The Lipkin–Meshkov–Glick model with 20 fermions: bounds from sums of squares

20 fermions occupy two 20-fold levels a distance 50 apart, in the multiplet of largest quasi-spin. They have the pair-scattering term −(S₊² + S₋²)/2 and an exchange term 2 (S_x² + S_y²). On the 21 states of S = 10, with [S_x, S_y] = iS_z,
H = S_x² + 3 S_y² + 50 S_z.
Bound the lowest eigenvalue E.

Bounds are rounded outwards (lower ones down, upper ones up). Gaps and percentages come from the printed numbers, unless stated otherwise.

A coherent state along the unit vector n has ⟨S_x²⟩ = 95 n_x² + 5, so ⟨H⟩ = 95 n_x² + 285 n_y² + 500 n_z + 20. At n = (0, 0, −1), E ≤ −480.00. At the unrounded minimum the curvatures of ⟨H⟩/S are 69.00 and 107.0, so harmonic fluctuations would lower its −480.000 by (√107.0 − √69.00)²/4, to −481.038 (uncertified). With m the projection on the unrounded best n, the states m = 9 and 8 lie 88.0 and 172 above m = 10, and |⟨10|H|8⟩| ≈ 13.8. Mixing m ≥ 8 gives E ≤ −481.097 and m ≥ 6 gives E ≤ −481.115.

Berezin–Lieb. H is an integral over coherent-state projectors, which resolve the identity, of a function found by S_x → 11 n_x and S_x² → 11·11.5 n_x² − 5.5. So E is at least that function's minimum on the sphere. The function is 126.5 n_x² + 379.5 n_y² + 550 n_z − 22. Adding 274.505 (n² − 1) and completing squares, E ≥ −22 − 274.505 − 275²/274.505 ≥ −572.01.

Real squares. Adding 2.38 times the Casimir S_x² + S_y² + S_z² = 110 gives H + 261.8 = 3.38 S_x² + 5.38 S_y² + 2.38 S_z² + 50 S_z. Completing each square, E ≥ −261.8 − 25²/2.38 ≥ −524.41. Equality would need the sharp values S_x = 0, S_y = 0 and S_z ≈ −10.5, against ΔS_x ΔS_y ≥ |⟨S_z⟩|/2 ≈ 5.25.

Complex squares are positive too, and bring in the commutators:
A = 3.2942 S_x − 4.176 iS_y, A†A = 10.85175364 S_x² + 17.438976 S_y² + 13.7565792 S_z,
B = 2.2942 S_z + 22.912, B†B = 5.26335364 S_z² + 105.1294208 S_z + 524.959744.
With 2.2942 times the Casimir,
H + 252.362 = 3.2942 S_x² + 5.2942 S_y² + 2.2942 S_z² + 50 S_z = A†A/3.2942 + B†B/2.2942 + r S_y² − 22.912²/2.2942,
where r = 5.2942 − 4.176²/3.2942 ≈ 0.00036 > 0. So E ≥ −252.362 − 22.912²/2.2942 ≥ −481.183.

Diagonalization gives E ≤ −481.11572, which is about 1.12 below the best coherent state's −480.000. Gaps are shares of that 1.12. The ground state's unrounded moments give ⟨A†A/3.2942⟩ ≈ 0.0038, ⟨B†B/2.2942⟩ ≈ 0.061 and ⟨r S_y²⟩ ≈ 0.0014. The harmonic estimate is too high by 6.9%. The best sums of squares of polynomials of degree d in the spin give these bounds, beside the (uncertified) moments of their dual solutions. Each row has its own certificate, which isn't printed, so d = 1 can beat the rounded squares above.
d | operators | E ≥ | gap | ⟨S_x²⟩ | ⟨S_y²⟩ | ⟨S_z²⟩ | ⟨S_z⟩ | time
1 | 4 | −481.18099 | 5.8% | 6.33 | 3.94 | 99.73 | −9.99 | 30 ms
2 | 9 | −481.11573 | 0.00089% | 6.25 | 3.99 | 99.76 | −9.99 | 70 ms
exact | – | −481.11573 | – | 6.25 | 3.99 | 99.76 | −9.99 | –

For other spins, with the linear terms multiplied by S/10, the energy, that scale and each method's gap are below. The row S = 10 uses the figures above, and the others unrounded ones.
S | E ≤ | scale | Berezin–Lieb | real squares | d = 1 | d = 2
5/2 | −26.52 | 0.271 | 8956% | 3865% | 25% | ≤0.01%
5 | −115.55 | 0.553 | 8403% | 3868% | 12% | ≤0.01%
10 | −481.11 | 1.12 | 8116% | 3866% | 5.8% | 0.00089%
20 | −1962.24 | 2.24 | 8021% | 3889% | 2.9% | ≤0.01%
40 | −7924.49 | 4.49 | 7960% | 3894% | 1.4% | ≤0.01%